Weighted cluster bounds for the pair-hopping model on the diamond chain with flux π at n = 1

Spin-½ electrons move on an infinite one-dimensional lattice with sites A, B and C in each cell. Each cell's bonds, with the far end's cell offset in brackets, are A–B, A–C, B–A(1), with t = 1; C–A(1), with t = −1. Coordination numbers are 4 for A, and 2 for B and C.

  H = Σ_bonds [−t T_ij − W P_ij] + Σ_sites (U/2) q_i²,

with T_ij = Σ_σ (c†_iσ c_jσ + h.c.), q_i = n_i − 1 and P_ij = c†_i↑ c†_i↓ c_j↓ c_j↑ + h.c. Here W = −1 and U = 4. There is n = 1 electron per site, and e is the ground-state energy per site. How well do clusters of 2 to 7 sites bound e from below?

Bounds are rounded outwards (lower ones down, upper ones up), and levels are rounded down unless marked “about”. Unless stated otherwise, gaps and percentages come from the printed numbers.

Single bonds. Sharing each site's terms equally among its bonds writes H as a sum of two-site operators h.
  4 per cell (1 = A, 2 = B): h = −T_12 + P_12 + 0.5 q_1² + q_2². Its covalent and even ionic singlets form [[0, −2], [−2, 2.5]]. With N = 0 to 4 electrons the lowest levels are 1.5, 0.75 − 0.25√17 ≥ −0.2808, 1.25 − 0.25√89 ≥ −1.1085, 0.75 − 0.25√17 ≥ −0.2808 and 1.5.
The minima add, so e ≥ 4 × (−1.1085)/3 = −1.4780.

Upper bounds come from trial states. Uncorrelated sites, filled at random so as to minimize just the on-site terms, have energy 0. A Hartree–Fock state (local spins up to 0.42, a net spin of 0.17 per site) gives e ≤ −0.5125. Matrix-product states of bond dimension 16 and 40 give e ≤ −0.6106 and −0.6107, the last with Sᶻ = 1/2 per cell. A gap is the distance from a lower bound to −0.6107, relative to the energy 0.6107 gained over the uncorrelated sites.

Anderson's clusters. Averaging a ground state over the lattice's symmetries keeps its energy and gives equivalent terms equal means. The equivalent sites are B ~ C. Symmetries may change signs of c, so within a type a hopping on a bond of opposite t counts with a minus sign. So if a cluster operator h has the same total coefficient, for each type of term, as one cell of H, then 3e = ⟨h⟩, which is at least the lowest level λ of h over all sectors of particle number and Sᶻ. Particle–hole symmetry makes a chemical potential unnecessary. A cluster's means refer to the lowest state of h, or to a mixture if there are several. The table gives the lower bound on e when each total is shared equally, and when the shares are optimized. Sites are named by position, so B1 is site B of cell 1.
row | sites | shape | bonds | largest sector | equal weights | optimized | gap | seconds
(a) | A0 B0 C0 | path | 2 | 9 | −1.0126 | −1.0126 | 66% | <0.1
(b) | A0 B0 A1 | path | 2 | 9 | −0.9674 | −0.9674 | 58% | <0.1
(c) | A0 B0 C0 A1 | 4-ring | 4 | 36 | −0.9296 | −0.9296 | 52% | <0.1
(d) | A0 B0 C0 A1 B1 | 4-ring, one dangling site | 5 | 100 | −0.8399 | −0.7517 | 23% | 0.3
(e) | A0 B0 C0 A1 B1 C1 | 4-ring, two dangling sites | 6 | 400 | −0.7691 | −0.6552 | 7.3% | 0.7
(f) | A0 B0 C0 A1 B1 C1 A2 | two 4-rings | 8 | 1225 | −0.7599 | −0.6403 | 4.8% | 3
Optimized, (d) with 5 sites beats every equal-weight row.

Number the sites as listed, from 1. Row (d) has bonds 12 13 24 34 45. Its optimized weights round to
  h = −0.15 T_12 − 0.15 T_13 − 1.26 T_24 + 1.26 T_34 − 1.18 T_45 − 0.43 P_12 − 0.43 P_13 + 1.21 P_24 + 1.21 P_34 + 2.44 P_45 − 0.14 q_1² + 2.14 q_4² + 1.92 q_2² + 1.93 q_3² + 0.15 q_5².
With 0, 1, 2, … electrons the lowest levels are about 6.00, 1.98, −0.86, −2.16, −2.258, −2.255, −2.258, −2.16, −0.86, 1.98, 6.00. The proved minimum gives e ≥ −2.2585/3 ≥ −0.7529. A separate certificate, not shown, has less rounded coefficients, and its own minimum over all particle numbers gives −0.7517.

Row (e) has bonds 12 13 24 34 45 46. Its optimized weights round to
  h = −0.15 T_12 − 0.15 T_13 − 1.02 T_24 + 1.02 T_34 − 1.66(T_45 + T_46)/2 − 0.42 P_12 − 0.42 P_13 + 0.84 P_24 + 0.85 P_34 + 3.15(P_45 + P_46)/2 − 0.12 q_1² + 2.12 q_4² + 1.84 q_2² + 1.84 q_3² + 0.32(q_5² + q_6²)/2.
The levels are about 6.00, 2.34, −0.26, −1.61, −1.928, −1.971, −1.965, −1.971, −1.928, −1.61, −0.26, 2.34, 6.00. The proved minimum gives e ≥ −1.9706/3 ≥ −0.6569. A separate certificate with less rounded coefficients gives −0.6552.

Row (f) has bonds 12 13 24 34 45 46 57 67. In its certificate, h is the sum over rows of the coefficient times the average of the operators.
operators | equal share | mean at equal shares (uncertified) | optimized coefficient, rounded
T_ij, total −4:
  T_12 | 1/8 | 1.10 | −0.13
  T_13 | 1/8 | 1.10 | −0.13
  T_24 | 1/8 | 0.85 | −0.87
  −T_34 | 1/8 | 0.85 | −0.87
  T_45 | 1/8 | 0.85 | −0.87
  T_46 | 1/8 | 0.85 | −0.87
  T_57 | 1/8 | 1.10 | −0.13
  −T_67 | 1/8 | 1.10 | −0.13
q_i² on A, total 2:
  q_1² | 1/3 | 0.23 | −0.09
  q_4² | 1/3 | 0.31 | 2.18
  q_7² | 1/3 | 0.23 | −0.09
q_i² on B and C, total 4:
  q_2² | 1/4 | 0.20 | 1
  q_3² | 1/4 | 0.20 | 1
  q_5² | 1/4 | 0.20 | 1
  q_6² | 1/4 | 0.20 | 1
P_ij, total 4:
  P_12 | 1/8 | 0.09 | 0.07
  P_13 | 1/8 | 0.09 | 0.06
  P_24 | 1/8 | 0.06 | 0.94
  P_34 | 1/8 | 0.06 | 0.94
  P_45 | 1/8 | 0.06 | 0.93
  P_46 | 1/8 | 0.06 | 0.93
  P_57 | 1/8 | 0.09 | 0.06
  P_67 | 1/8 | 0.09 | 0.07
The levels are about 6.00, 2.57, 0.43, −0.44, −1.34, −1.925, −1.920, −1.925, −1.920, −1.925, −1.34, −0.44, 0.43, 2.57, 6.00. The proved minimum gives e ≥ −1.9255/3 ≥ −0.6419. A separate certificate with less rounded coefficients gives −0.6403. Equal weights let ⟨−T_67⟩ exceed ⟨T_46⟩ by 0.25, and the optimum brings both to about 0.83.

Reweighting (f) gains 0.1196, or 80% of its gap at equal weights. By the unrounded bounds of separate runs, reweighting only T_ij gives 27% of that gain, only P_ij gives 8% and only q_i² gives 6%. Reweighting all but T_ij gives 52%, all but P_ij gives 98% and all but q_i² gives 42%.

The gap 0.0296 of (f) splits among the terms of H by the difference of their uncertified means (each T as on the first bond of its type):
term | coefficient per site | mean in the bound | in the best trial state | part of the gap
T_ij | −4/3 | 0.8264 | 0.8019 | 0.033
q_i² on A | 2/3 | 0.2600 | 0.2574 | −0.002
q_i² on B and C | 4/3 | 0.1590 | 0.1596 | 0.001
P_ij | 4/3 | 0.0572 | 0.0556 | −0.002

Result: −0.6403 ≤ e ≤ −0.6107, a gap of 4.8%. The lower bound comes from the separate certificate for row (f). The best mean-field energy found, −0.5125, is too high by 0.0982 to 0.1278.